Young-diagram inequalities for an SU(4) strip with three sites, two triangles and two pentagons per cell

For each n ∈ ℤ, the sites aₙ, bₙ and cₙ have four states (colours), P swaps two sites, and

H = Σₙ [P(aₙ, bₙ) + P(cₙ, bₙ₊₁) + P(aₙ, cₙ) + P(aₙ, bₙ₊₁) + P(bₙ, cₙ) + P(cₙ, aₙ₊₂)].

Bound the ground-state energy per cell, e, in exact rationals.

Bounds are rounded outwards (lower ones down, upper ones up). The gap and percentages come from the printed bounds.

Averaged over n, let x = ⟨P(aₙ, bₙ) + P(cₙ, bₙ₊₁)⟩/2, y = ⟨P(aₙ, cₙ)⟩, z = ⟨P(aₙ, bₙ₊₁) + P(bₙ, cₙ)⟩/2 and u = ⟨P(cₙ, aₙ₊₂)⟩, so that e = 2x + y + 2z + u. A block here is two groups of sites, with one coupling inside each and one between them. The sum P(A) of all swaps in a group equals Σ(column − row) over the boxes of its Young diagram, which has at most four rows and is written by row lengths. The swaps across are P(A; B) = P(A ∪ B) − P(A) − P(B), and α⊗β → γ gives the diagrams of A, B and A ∪ B. A block's lowest level, averaged over its images under the lattice's symmetries, is a linear inequality on the means, and a linear program combines these.

Single bonds give x ≥ −1, y ≥ −1, z ≥ −1 and u ≥ −1, so e ≥ −2 − 1 − 2 − 1 = −6. Such blocks of three or four gain nothing in x, y, z and u alone.

Blocks of five sites:
- P(a₁, b₁, b₂, a₃; c₁) is least for [211]⊗[1] → [2111], at −5 + 2 = −3, so x + y + z + u ≥ −3 (the last optimum had −4).
- P(a₁, c₁, a₂, c₂; b₂) is least for [211]⊗[1] → [2111], at −5 + 2 = −3, so x + z ≥ −3/2 (was −2).
Then e = (x + y + z + u) + (x + z) ≥ −3 − 3/2 = −9/2 = −4.5. An optimal point is x = −1/2, y = −1/2, z = −1, u = −1. Such blocks of six gain nothing in x, y, z and u alone.

All two-group blocks of up to six among nine consecutive sites (ordered a₁, b₁, c₁, a₂, …), with 17 unknowns, give e ≥ −4.3989 from 15 inequalities, a separate certificate that is not printed.

From above, take products of antisymmetrized blocks. A swap is −1 inside one, and between blocks its mean is the chance of equal colours. Periods of 1, 2, 3 and 4 cells were searched.
- Single sites, repeated every cell: give colour 1 to a₁, colour 2 to b₁ and colour 3 to c₁. Then x = 0, y = 0, z = 0 and u = 0, so e ≤ 0.
- Pairs, repeated every four cells: antisymmetrize a₁b₂ in colours {1, 2}, b₁c₁ in colours {3, 4}, a₂c₂ in colours {3, 4}, a₃b₃ in colours {1, 2}, c₃b₄ in colours {3, 4} and a₄c₄ in colours {1, 2}. Then x = (6×0 − 2×1)/8 = −1/4, y = (2×0 − 2×1)/4 = −1/2, z = (−2×1 + 6×0)/8 = −1/4 and u = 0, so e ≤ −3/2 = −1.5.
- Up to four sites, repeated every four cells: antisymmetrize a₁b₁c₁b₂ in a singlet, a₂c₂a₃b₃ in a singlet and c₃a₄b₄c₄ in a singlet. Then x = (−6×1 + 2×1/4)/8 = −11/16, y = (−3×1 + 1/4)/4 = −11/16, z = (−4×1 + 4×1/4)/8 = −3/8 and u = 1/4, so e ≤ −41/16 = −2.5625.

Numerically, weighted clusters of 8 sites certify e ≥ −4.176 (0.7 s for the best cluster tried), and a matrix-product state of bond dimension 32 certifies e ≤ −3.376 (27 s). The gap between the rational bounds −4.3989 (from all two-group blocks) and −41/16 is 1.84, about 38% of the best upper bound's depth below the infinite-temperature energy of 1.5.

The matrix-product state has x = −0.633, y = −0.956, z = −0.565 and u = −0.024 (uncertified).

With coupling J on the u bonds, e = 2x + y + 2z + Ju. Leaving out the uncoupled pairs, the inequalities above give:

J | optimal x, y, z, u | e ≥
0 to 1 | −2/3, −1, −5/6, −1/2 | −4 − (1/2)J
1 to 4 | −1/2, −1/2, −1, −1 | −7/2 − J